Certifying the spin gap of the heptatrienyl radical in the Hubbard model

The molecule is C₇H₉, with the SMILES [CH2]C=CC=CC=C. Its seven carbons, numbered in that order, have one π orbital each, and the six bonds are 1–2–…–7. The Hamiltonian is H = −t Σ hᵢⱼ + U Σ nᵢ↑nᵢ↓, where hᵢⱼ = Σσ (c†ᵢσ cⱼσ + h.c.) hops along a bond. Here t = 1 and U = 3, so energies are in units of t.

For seven π electrons in this finite lattice model, E(S) is the lowest energy with total spin S. Which spin lies lowest, and by how much?

Bounds are rounded outwards (lower ones down, upper ones up, after a tiny safety margin that can shift even round values). Gaps and percentages come from the rounded numbers.

The Hückel levels are ±1.848, ±1.414, ±0.765 and 0, so seven free electrons leave an open shell, with one in the orbital at 0. That level is spanned by |1⟩ − |3⟩ + |5⟩ − |7⟩. Atoms 1, 3, 5 and 7 form one sublattice, against three in the other, so Lieb's theorem gives S = 1/2, but not the size of the gap.

S | multiplets | free electrons | E(S) ≤ (numerical eigenvector)
1/2 | 784 | −8.05 | −4.306
3/2 | 392 | −6.52 | −3.446
5/2 | 48 | −3.70 | −1.905
7/2 | 1 | 0.00 | 0.001

The trial states suggest Δ = E(3/2) − E(1/2) ≈ 0.860, but a positive lower bound on Δ needs a lower bound on E(3/2) above −4.306. We minimize ⟨H⟩ over moments for which ⟨A†B⟩ is a positive semidefinite matrix, and verify the dual solution in interval arithmetic. The sector enters as ⟨A†Z⟩ = 0 for Z = Σnᵢ − 7 and the total Sᶻ − S and S⁺, which annihilate a multiplet's top state. Moments are averaged over particle–hole conjugation and the symmetry (1↔7, 2↔6, 3↔5). Rung 0 draws A and B from 1, cᵢσ, nᵢ, nᵢ↑nᵢ↓, cᵢ↑cᵢ↓ and the spins Sᵢ, and each later rung adds a family, all together with adjoints, spin-rotated images and i ↔ j.

rung | added | moments | seconds | E(1/2) ≥ | E(3/2) ≥ | Δ ≥ | Δ ≤
0 | – | 101 and 101 | 0.2 | −8.055 | −6.524 | −2.218 | 4.609
1 | nᵢ↓cᵢ↑ on the 7 atoms | 134 and 134 | 0.2 | −4.687 | −3.784 | 0.522 | 1.241
2 | Sᶻᵢcⱼ↑ + S⁻ᵢcⱼ↓ on the 6 bonds | 230 and 230 | 0.4 | −4.452 | −3.564 | 0.742 | 1.006
3 | Sᶻᵢcₖ↑ + S⁻ᵢcₖ↓ on the 5 pairs i, k two bonds apart | 350 and 350 | 0.7 | −4.397 | −3.554 | 0.752 | 0.951
4 | c†ᵢσ cⱼσ′ and cᵢσ cⱼσ′ on the 6 bonds | 465 and 465 | 1.2 | −4.393 | −3.544 | 0.762 | 0.947
5 | c†ⱼ↓cᵢ↑cᵢ↓ on the 6 bonds | 622 and 622 | 1.9 | −4.376 | −3.507 | 0.799 | 0.930
6 | nᵢcⱼ↑ on the 6 bonds | 819 and 819 | 4.0 | −4.351 | −3.488 | 0.818 | 0.905
7 | the spin-½ parts of c†cc, one factor per atom, on the 5 connected triples | 1405 and 1405 | 17 | −4.328 | −3.462 | 0.844 | 0.882

Rung 1 is the first to prove Δ > 0, and the last bracket is 4.4% as wide as the expected gap. For the other spins, rung 1 without the condition on S⁺ gives E(S) ≥ −2.181 for all S ≥ 5/2. So the ground state is a doublet, and these bounds put every other spin at least 0.844 higher. Here the sectors are small enough for verified Cholesky factorizations of H − E. With the numerical eigenvectors they give −4.3063 ≤ E(1/2) ≤ −4.3062 and −3.4467 ≤ E(3/2) ≤ −3.4466, so 0.8595 ≤ Δ ≤ 0.8597. The differences of each rung's two lower bounds, 0.903, 0.888, 0.843, 0.849, 0.869, 0.863 and 0.866 from rung 1 on, are only estimates. At rung 7, a rotation-invariant mixture with only ⟨S²⟩ ≥ 15/4 has 652 moments and gives E(3/2) ≥ −3.952, a loss of 0.490. Keeping Sᶻ = 3/2 but dropping the condition on S⁺ gives −3.462, with no loss at these digits.

Some uncertified moments at rung 7, beside the symmetry-averaged trial states', are:

moment | S = 1/2, optimum | S = 1/2, trial | S = 3/2, optimum | S = 3/2, trial
⟨Sᶻ₁⟩ | 0.180 | 0.182 | 0.390 | 0.395
⟨Sᶻ₂⟩ | −0.067 | −0.078 | 0.090 | 0.083
⟨Sᶻ₃⟩ | 0.179 | 0.191 | 0.131 | 0.126
⟨Sᶻ₄⟩ | −0.083 | −0.091 | 0.277 | 0.291
⟨h₁₂⟩ | 1.334 | 1.358 | 0.729 | 0.729
⟨h₂₃⟩ | 0.943 | 0.926 | 1.229 | 1.258
⟨h₃₄⟩ | 1.119 | 1.117 | 0.777 | 0.752
electrons per orbital at −1.414 | 1.847 | 1.846 | 1.766 | 1.779
electrons per orbital at −0.765 | 1.735 | 1.744 | 1.096 | 1.086
electrons per orbital at 0.000 | 1.000 | 1.000 | 1.000 | 1.000
electrons per orbital at 0.765 | 0.265 | 0.256 | 0.904 | 0.914
electrons per orbital at 1.414 | 0.153 | 0.154 | 0.234 | 0.221

For other values of U the first rungs give these lower bounds on Δ.

U | E(1/2) ≤ | E(3/2) ≤ | difference | rung 1 | rung 2 | rung 3 | rung 4 | rung 5 | rung 6 | rung 7
1 | −6.512 | −5.257 | 1.255 | 1.167 | 1.221 | 1.225 | 1.232 | 1.243 | 1.248 | 1.253
2 | −5.267 | −4.231 | 1.036 | 0.801 | 0.947 | 0.955 | 0.967 | 0.998 | 1.011 | 1.027
4 | −3.583 | −2.861 | 0.722 | 0.338 | 0.597 | 0.611 | 0.619 | 0.651 | 0.673 | 0.700
8 | −2.048 | −1.631 | 0.417 | 0.096 | 0.315 | 0.346 | 0.352 | 0.362 | 0.376 | 0.391
16 | −1.067 | −0.850 | 0.217 | 0.045 | 0.152 | 0.180 | 0.185 | 0.187 | 0.190 | 0.197